Ising model on the ABC-stacked kagome lattice, with J₁, J₂, J₃, J₃′ and h

The infinite ABC-stacked kagome lattice has sites (3,0,0), (1,1,0), (0,1,1), repeated with periods (2,0,1), (0,2,−1) and (−2,2,1), with metric R² = x² + xy + y² + 4z². Each site has a spin σ = ±1, and H = Σ J σᵢσⱼ − Σ h σᵢ, counting each pair once, with couplings labelled by symmetry class.

class | R² | example | pairs per site
1 | 3 | (3,0,0) to (1,1,0) | 2
2 | 5 | (1,1,0) to (0,1,1) | 2
3 | 8 | (−2,1,0) to (0,1,1) | 2
3′ | 8 | (0,3,0) to (0,1,1) | 1

Bound the ground-state energy per site, E₀, for (J₁, J₂, J₃, J₃′, h) = (5, 3, 2, 1, 28), (4, −3, −4, 3, 9), (20, −3, −7, 3, 1) and (20, −9, −17, 22, 1).

With spatial averages M = ⟨σ⟩ and C = ⟨σᵢσⱼ⟩, the energy per site is E = 2J₁C₁ + 2J₂C₂ + 2J₃C₃ + J₃′C₃′ − hM. An inequality that holds in every state of a small cluster can be averaged over all the cluster's symmetry images. That makes it a linear constraint on these moments in any configuration, periodic or not. Below, a, b, c, … are the values on a cluster's sites, in order, and brackets give the classes of their pairs. Each step adds a constraint that the last optimum violates, and minimizes E again. The steps were picked from a wider search, with the final certificate known.

For (5, 3, 2, 1, 28), E = −28M + 10C₁ + 6C₂ + 4C₃ + C₃′. Term by term, E ≥ −49 at the moments (M, C₁, C₂, C₃, C₃′) = (1, −1, −1, −1, −1).
On the pair a (3,0,0), b (1,1,0) [in class 1], L₁ = ⟨(1−a)(1−b)⟩ = 1 − 2M + C₁ ≥ 0. It was −2 at the last optimum; now linear programming gives E ≥ −29 at (1, 1, −1, −1, −1).
On (−2,1,0), (0,1,1) [in class 3], L₂ = ⟨(1−a)(1−b)⟩ = 1 − 2M + C₃ ≥ 0. It was −2; now E ≥ −21 at (1, 1, −1, 1, −1).
On (1,1,0), (0,1,1) [in class 2], L₃ = ⟨(1−a)(1−b)⟩ = 1 − 2M + C₂ ≥ 0. It was −2, but (0, −1, −1, −1, −1) still reaches −21.
On the equilateral triangle a (2,−1,0), b (3,0,0), c (1,1,0) [all pairs in class 1], ⟨(a+b+c)²⟩ = 3 + 6C₁ ≥ 1, as the sum is odd, so L₄ = 1 + 3C₁ ≥ 0. It was −2; now E ≥ −17 at (1/3, −1/3, −1/3, −1/3, −1).
On (0,3,0), (0,1,1) [in class 3′], L₅ = ⟨(1−a)(1−b)⟩ = 1 − 2M + C₃′ ≥ 0. It was −2/3; now E ≥ −49/3 at (1/3, −1/3, −1/3, −1/3, −1/3).
On the rectangle a (2,−1,0), b (1,1,0), c (1,−1,1), d (0,1,1) [ab, cd in class 1; ac, bd in 2; ad, bc in 3], ⟨(a+b+c+d−1)²⟩ = 5 − 8M + 4C₁ + 4C₂ + 4C₃ ≥ 1, so L₆ = 1 − 2M + C₁ + C₂ + C₃ ≥ 0. It was −2/3; now E ≥ −14 at (1/2, 0, 0, 0, 0).
On a (1,1,0), b (−1,2,0), c (0,3,0), d (0,1,1), e (1,2,1) [ab, ac, bc, de in 1; ad, ae, bd, ce in 2; be, cd in 3′], ⟨(a+b+c+d+e−2)²⟩ = 9 − 20M + 8C₁ + 8C₂ + 4C₃′ ≥ 1, so L₇ = 2 − 5M + 2C₁ + 2C₂ + C₃′ ≥ 0. It was −1/2; now E ≥ −27/2 at (1/2, 0, 0, 0, 1/2).
On the octahedron a (1,1,0), b (−1,2,0), c (0,3,0), d (0,1,1), e (1,2,1), f (−1,3,1) [ab, ac, bc, de, df, ef in 1; ad, ae, bd, bf, ce, cf in 2; af, be, cd in 3′], ⟨(a+b+c+d+e+f−3)²⟩ = 15 − 36M + 12C₁ + 12C₂ + 6C₃′ ≥ 1, so L₈ = 7 − 18M + 6C₁ + 6C₂ + 3C₃′ ≥ 0. It was −1/2; now E ≥ −40/3 at (1/2, 0, 0, 0, 2/3).
The certificate is E + 40/3 = (11/2)L₁ + (3/2)L₂ + (3/2)L₃ + (5/2)L₆ + (1/3)L₈, in which no term is negative. From above, a search of periodic cells suggests σ = −1 only at (1,−2,0), (1,1,0), (−1,3,1), (1,0,2), (0,3,3), (0,1,4), with periods (0,4,−2), (−4,4,2), (6,0,0) (24-site cell). Per cell 24 of 48, 24 of 48, 24 of 48 and 4 of 24 pairs are antiparallel, which matches the optimum, so E₀ = −40/3.
Relative to the ordering energy (a uniformly random configuration’s energy minus this one’s), 40/3, the gap went 268%, 118%, 58%, 58%, 28%, 23%, 5.0%, 1.3%, 0, and dropping one constraint reopens it to 19% (L₁), 13% (L₂), 2.5% (L₃), 13% (L₆) or 1.3% (L₈). For general couplings the multipliers are (4J₁ − 4J₂ − 4J₃ − 6J₃′ + h)/4 on L₁, (4J₃ + 2J₃′ + h − 4J₁ − 4J₂)/4 on L₂, (4J₂ + h − 4J₁ − 4J₃ − 6J₃′)/4 on L₃, (4J₁ + 4J₂ + 4J₃ − 2J₃′ − h)/4 on L₆ and J₃′/3 on L₈. Varying J₃ alone, the proof holds for 1/2 ≤ J₃ ≤ 7/2. Below 1/2 the structure is beaten by σ = −1 only where x + 2z ≡ 1 mod 4 (6-site cell), with moments (1/3, −1/3, −1/3, 1/3, 1). Above 7/2 it is beaten by σ = −1 only at (1,1,0), (0,1,1), with periods (2,2,0), (−2,4,0), (0,2,2) (6-site cell), with moments (1/3, −1/3, 1/3, −1/3, −1/3).

For (4, −3, −4, 3, 9), E = −9M + 8C₁ − 6C₂ − 8C₃ + 3C₃′. With L₁ to L₈, E ≥ −62/3 at (1/3, −1/3, 1, 1, −1/3).
On (2,−1,0), (1,1,0), (0,1,1) [ab in 1; bc in 2; ac in 3], (a+b−c)² ≥ 1 gives L₉ = 1 + C₁ − C₂ − C₃ ≥ 0. It was −4/3; now E ≥ −37/3 at (2/3, 1/3, 1/3, 1, 1/3).
The certificate is E + 37/3 = L₁ + (11/4)L₅ + (1/12)L₈ + (13/2)L₉ + (3/2)(1 − C₃). Take σ = −1 only where x + 2z ≡ 0 mod 4 (6-site cell). Per cell 4 of 12, 4 of 12, 0 of 12 and 2 of 6 pairs are antiparallel, which matches the optimum, so E₀ = −37/3.
Relative to the ordering energy, 37/3, the gap went 68%, 0, and dropping one constraint reopens it to 38% (L₅), 0.54% (L₈) or 68% (L₉). Dropping just L₁ costs nothing. As C₁ = 1/3 − L₁ − (1/2)L₅ + (1/6)L₈ + L₉ − (1 − C₃), any configuration within ε of E₀ has 1/3 − ε ≤ C₁ ≤ 1/3 + 2ε.

For (20, −3, −7, 3, 1), E = −M + 40C₁ − 6C₂ − 14C₃ + 3C₃′. With L₁ to L₉, E ≥ −424/15 at (−1/15, −1/3, −1/3, 1, −1).
On (1,1,0), (0,3,0), (0,1,1) [ab in 1; ac in 2; bc in 3′], (a+b+c)² ≥ 1 gives L₁₀ = 1 + C₁ + C₂ + C₃′ ≥ 0. It was −2/3; now E ≥ −132/5 at (1/15, −1/3, −1/3, 1, −1/3).
On the tetrahedron a (1,1,0), b (−1,2,0), c (0,3,0), d (0,1,1) [ab, ac, bc in 1; ad, bd in 2; cd in 3′], ⟨(a+b+c+d−1)²⟩ = 5 − 8M + 6C₁ + 4C₂ + 2C₃′ ≥ 1, so L₁₁ = 2 − 4M + 3C₁ + 2C₂ + C₃′ ≥ 0. It was −4/15; now E ≥ −79/3 at (0, −1/3, −1/3, 1, −1/3).
On the sites of L₇, ⟨(a+b+c+d+e)²⟩ = 5 + 8C₁ + 8C₂ + 4C₃′ ≥ 1, so L₁₂ = 1 + 2C₁ + 2C₂ + C₃′ ≥ 0. It was −2/3; now E ≥ −49/2 at (1/6, −1/3, −1/3, 1, 1/3).
On the sites of L₇, ⟨(2a+b+c+d+e−1)²⟩ = 9 − 12M + 12C₁ + 12C₂ + 4C₃′ ≥ 1, so L₁₃ = 2 − 3M + 3C₁ + 3C₂ + C₃′ ≥ 0. It was −1/6; now E ≥ −220/9 at (1/9, −1/3, −1/3, 1, 1/3).
On the sites of L₈, ⟨(a+b+c+d+e+f−1)²⟩ = 7 − 12M + 12C₁ + 12C₂ + 6C₃′ ≥ 1, so L₁₄ = 1 − 2M + 2C₁ + 2C₂ + C₃′ ≥ 0. It was −2/9; now E ≥ −73/3 at (0, −1/3, −1/3, 1, 1/3).
The certificate is E + 73/3 = (22/3)L₄ + 12L₉ + (5/2)L₁₂ + (1/2)L₁₄ + 2(1 − C₃). Take σ = −1 only at (1,1,0), (0,1,1), (1,1,3), with periods (2,0,1), (−2,2,1), (0,4,−2) (6-site cell). Per cell 8 of 12, 8 of 12, 0 of 12 and 2 of 6 pairs are antiparallel, which matches the optimum, so E₀ = −73/3.
Relative to the ordering energy, 73/3, the gap went 16%, 8.5%, 8.2%, 0.68%, 0.46%, 0, and dropping one constraint reopens it to 52% (L₄), 49% (L₉), 6.8% (L₁₂) or 0.46% (L₁₄). The simpler choice of σ = −1 only where x + y ≡ 0 mod 2 (3-site cell) has moments (1/3, −1/3, −1/3, 1, 1), so the certificate's nonzero term is L₁₂ = 2/3, and it lies (5/2)·(2/3) = 5/3 above the lower bound.

For (20, −9, −17, 22, 1), E = −M + 40C₁ − 18C₂ − 34C₃ + 22C₃′. With L₁ to L₁₄, E ≥ −56 at (0, 0, 0, 1, −1).
The certificate is E + 56 = 29L₉ + 5L₁₂ + (1/2)L₁₄ + 5(1 − C₃) + (33/2)(1 + C₃′). Take σ = −1 only at (2,−1,0), (3,0,0), (1,1,0), (3,3,0), (3,−2,1), (1,−1,1), (0,1,1), (3,1,1), (1,2,1), (1,0,2), (2,1,2), (0,3,3), with periods (4,0,2), (0,4,−2), (−4,4,2) (24-site cell). Per cell 24 of 48, 24 of 48, 0 of 48 and 24 of 24 pairs are antiparallel, which matches the optimum, so E₀ = −56.
Relative to the ordering energy, 56, dropping one constraint reopens the gap to 56% (L₉). Dropping just L₁₂ or L₁₄ costs nothing. For general couplings the multipliers are J₁ − J₂ on L₉, (J₁ + J₂ − h)/2 on L₁₂, h/2 on L₁₄, J₂ − J₁ − 2J₃ on (1 − C₃) and (2J₃′ − J₁ − J₂)/2 on (1 + C₃′). Varying J₂ alone, the proof holds for −14 ≤ J₂ ≤ 20. Below −14 the structure is beaten by σ = −1 only at (1,1,0), (0,1,1), (1,2,1), (1,0,2), (1,1,3), (0,1,4), with periods (−2,4,0), (2,0,−2), (4,0,2) (12-site cell), with moments (0, −1/3, 1/3, 1/3, −1).

The searches whose results were kept took 0.9 s.